Matching powers in a factorization for a sextic double well

(a) A particle on the line has H = −d²/dx² + V with V = x⁶ + 4x³ − 9x²/4 (ħ²/2m = 1). E₀ is its lowest energy. Choose the factorization so as to cancel as much of V as possible. Does it give E₀ exactly?
(b) As in (a), with V = x⁶ + 6x³ − 9x²/4.

Bounds are rounded outwards (lower ones down, upper ones up). Gaps and percentages come from the rounded numbers as printed.

(a) For real W(x), integrating ‖ψ′ + Wψ‖² by parts gives H = A†A + U, with A = d/dx + W and U = V + W′ − W². As A†A ≥ 0, E₀ ≥ inf U, and a number lies under U if the difference can be written with no negative term. Take W = ax³ + bx² + kx + s, and cancel the coefficients in U of
  x⁶: 1 − a² = 0, take a = 1
  x⁵: −2ab = −2b = 0, so b = 0
  x⁴: −2ak − b² = −2k = 0, so k = 0
  x³: −2as − 2bk + 4 = 4 − 2s = 0, so s = 2

With W = x³ + 2,
  W′ = 3x² and W² = x⁶ + 4x³ + 4
  U = 3x²/4 − 4
  U + 4 = 3x²/4 ≥ 0
so E₀ ≥ −4, though not with equality, as U isn't constant.

It pays to cancel less. For W = 49x³/50 + 87/50,
  W′ = 147x²/50 and W² = 2401x⁶/2500 + 4263x³/1250 + 7569/2500
  U = 99x⁶/2500 + 737x³/1250 + 69x²/100 − 7569/2500
  U + 91/30 = x²(x + 3/2)²[(99/2500)(x − 3/2)² + 133/2500] + (1/8)x²(x + 43/25)² + x²/40000 + 43/7500 ≥ 0
so E₀ ≥ −91/30 > −3.04.

Upper bound. The mean energy of any trial state is at least E₀. Take ψ = φ = e^(−9(x + 7/6)²/4), so that ψ′/φ = −9x/2 − 21/4. Averaging over the normalized φ², x is Gaussian with mean −7/6 and variance 1/9, so ⟨x⟩ = −7/6, ⟨x²⟩ = 53/36, ⟨x³⟩ = −427/216 and ⟨x⁶⟩ = 297949/46656. Then
  kinetic = ⟨81x²/4 + 189x/4 + 441/16⟩ = 477/16 − 441/8 + 441/16 = 9/4
  potential = ⟨x⁶ + 4x³ − 9x²/4⟩ = 297949/46656 − 427/54 − 53/16 = −225527/46656
and E₀ ≤ 9/4 − 225527/46656 < −2.58.

So −3.04 ≤ E₀ ≤ −2.58, a gap of 9.3% of the zero-point energy (4.96). Numerically (uncertified) E₀ ≈ −2.934. On the same scale the lower bounds −4.00 and −3.04 miss it by 21% and 2.1%, and the upper by 7.1%.

(b) Take W = ax³ + bx² + kx + s, and cancel the coefficients in U of
  x⁶: 1 − a² = 0, take a = 1
  x⁵: −2ab = −2b = 0, so b = 0
  x⁴: −2ak − b² = −2k = 0, so k = 0
  x³: −2as − 2bk + 6 = 6 − 2s = 0, so s = 3

With W = x³ + 3,
  W′ = 3x² and W² = x⁶ + 6x³ + 9
  U = 3x²/4 − 9
  U + 9 = 3x²/4 ≥ 0
so E₀ ≥ −9, though not with equality, as U isn't constant.

It pays to cancel less. For W = 49x³/50 + 69/25,
  W′ = 147x²/50 and W² = 2401x⁶/2500 + 3381x³/625 + 4761/625
  U = 99x⁶/2500 + 369x³/625 + 69x²/100 − 4761/625
  U + 61/8 = (99/2500)x²(x² − 7/3)² + (231/1250)x²(x + 123/77)² + 137x²/48125 + 37/5000 ≥ 0
so E₀ ≥ −61/8 > −7.63.

Upper bound. Take ψ = φ = e^(−3(x + 4/3)²), so that ψ′/φ = −6x − 8. Averaging over the normalized φ², x is Gaussian with mean −4/3 and variance 1/12, so ⟨x⟩ = −4/3, ⟨x²⟩ = 67/36, ⟨x³⟩ = −73/27 and ⟨x⁶⟩ = 472789/46656. Then
  kinetic = ⟨36x² + 96x + 64⟩ = 67 − 128 + 64 = 3
  potential = ⟨x⁶ + 6x³ − 9x²/4⟩ = 472789/46656 − 146/9 − 67/16 = −479447/46656
and E₀ ≤ 3 − 479447/46656 < −7.27.

So −7.63 ≤ E₀ ≤ −7.27, a gap of 5.6% of the zero-point energy (6.40). Numerically (uncertified) E₀ ≈ −7.535. On the same scale the lower bounds −9.00 and −7.63 miss it by 23% and 1.5%, and the upper by 4.1%.